Casimir inequalities for the spin-(½, ½, ½, ½, 1) Heisenberg Lieb ladder

Each cell n ∈ ℤ has spins aₙ, bₙ, cₙ, dₙ and fₙ of lengths ½, ½, ½, ½ and 1 (ħ = 1), and

H = Σₙ [4 (aₙ·dₙ + dₙ·aₙ₊₁ + cₙ·fₙ + fₙ·cₙ₊₁) + aₙ·bₙ + bₙ·cₙ].

Bound the ground-state energy per cell, e, in exact rationals by adding angular momenta.

Bounds and percentage ranges are rounded outwards (lower ends down, upper ends up), but a fraction's decimal after ≈ is rounded to the nearest. The gap and percentages come from the printed bounds.

Averaged over n, let x = ⟨aₙ·dₙ + dₙ·aₙ₊₁⟩/2, y = ⟨cₙ·fₙ + fₙ·cₙ₊₁⟩/2, z = ⟨aₙ·bₙ⟩ and u = ⟨bₙ·cₙ⟩, so that e = 8x + 8y + z + u. A block here is two groups of spins, with one coupling inside each and one between them. The pairs in a group of total length A add up to [A(A + 1) − Σs(s + 1)]/2, and groups of lengths A ≥ B have a scalar product in [−B(A + 1), AB]. A block's lowest level, averaged over its images under the lattice's symmetries, is a linear inequality on the means, and a linear program combines these.

Single bonds give x ≥ −3/4, y ≥ −1, z ≥ −3/4 and u ≥ −3/4, so e ≥ −6 − 8 − 3/4 − 3/4 = −31/2 = −15.5.

Blocks of three spins:
- d₁·(a₁ + a₂) ≥ −½×(1 + 1), so x ≥ −1/2 (the last optimum had −3/4).
- a₁·(b₁ + d₁) ≥ −½×(1 + 1), so x + z ≥ −1 (was −3/2).
- c₂·(f₁ + f₂) ≥ −½×(2 + 1), so y ≥ −3/4 (was −1).
- c₁·(b₁ + f₁) ≥ −½×(3/2 + 1), so y + u ≥ −5/4 (was −7/4).
Then e = 7x + (x + z) + 7y + (y + u) ≥ −7/2 − 1 − 21/4 − 5/4 = −11. An optimal point is x = −1/2, y = −3/4, z = −1/2, u = −1/2.

Blocks of four spins:
- a₂·(d₁ + b₂ + d₂) ≥ −½×(3/2 + 1), so 2x + z ≥ −5/4 (was −3/2).
- c₂·(f₁ + b₂ + f₂) ≥ −½×(5/2 + 1), so 2y + u ≥ −7/4 (was −2).
Then e = 6x + (2x + z) + 6y + (2y + u) ≥ −3 − 5/4 − 9/2 − 7/4 = −21/2 = −10.5. An optimal point is x = −1/2, y = −3/4, z = −1/4, u = −1/4. Such blocks of five or six gain nothing in x, y, z and u alone.

All two-group blocks of up to six among seven consecutive spins (ordered a₁, b₁, c₁, d₁, f₁, a₂, …), with 21 unknowns, stay at −21/2.

From above, take products of blocks in which two groups at full length are coupled to their least total spin. The projection theorem gives the moments, and a bond between blocks has their product. Periods of 1 and 2 cells were searched.
- Single spins, repeated every cell: point a₁, c₁ up and b₁, d₁, f₁ down. Then x = −1/4, y = −1/2, z = −1/4 and u = −1/4, so e ≤ −13/2 = −6.5.
- Pairs, repeated every cell: couple f₁ with c₁ to total spin ½, pointing up, so that ⟨c₁·f₁⟩ = −1, ⟨fᶻ₁⟩ = 2/3 and ⟨cᶻ₁⟩ = −1/6; couple d₁ with a₂ to a singlet, so that ⟨d₁·a₂⟩ = −3/4; point b₁ up. Then x = (−3/4 + 0)/2 = −3/8, y = (−1 − 1/9)/2 = −5/9, z = 0 and u = −1/12, so e ≤ −271/36 ≈ −7.5278.
- Up to five spins, repeated every two cells: couple d₁ with a₂ to a singlet, so that ⟨d₁·a₂⟩ = −3/4; likewise d₂ with a₃; couple f₂ + f₃ (spin 2) with c₃ to total spin 3/2, pointing up, so that, for example, ⟨f₂·c₃⟩ = −3/4, ⟨fᶻ₂⟩ = 9/10 and ⟨cᶻ₃⟩ = −3/10; point b₁, b₂ up and c₂ down. Then x = (−2×3/4 + 2×0)/4 = −3/8, y = (−2×3/4 − 2×9/20)/4 = −3/5, z = 0 and u = (−3/20 − 1/4)/2 = −1/5, so e ≤ −8.

Numerically, weighted clusters of 11 spins certify e ≥ −10.034 (0.3 s for the best cluster tried), and a matrix-product state of bond dimension 32 certifies e ≤ −9.681 (1 s). The gap between the rational bounds −21/2 and −8 is 2.50, about 26% of |e| ≈ 9.681. By the numerical bounds, the rational lower bound's own error is 18 to 33% of that gap.

The matrix-product state has x = −0.4347, y = −0.7236, z = −0.2177 and u = −0.1979 (uncertified). Its excess over −21/2, which includes its own error, is the sum of each inequality's slack times its multiplier:

inequality | slack | multiplier | product
x ≥ −1/2 | 0.0653 | 6 | 0.3918
2x + z ≥ −5/4 | 0.1629 | 1 | 0.1629
y ≥ −3/4 | 0.0264 | 6 | 0.1584
2y + u ≥ −7/4 | 0.1049 | 1 | 0.1049

These products, from the rounded means, add up to 0.8180.

With coupling J on the z and u bonds, e = 8x + 8y + Jz + Ju. Other blocks then matter too:
- b₁·(a₁ + c₁) ≥ −½×(1 + 1), so z + u ≥ −1.

J | optimal x, y, z, u | e ≥
0 to 4 | −1/2, −3/4, −1/4, −1/4 | −10 − (1/2)J
4 to 16 | −1/2, −1/2, −1/4, −3/4 | −8 − J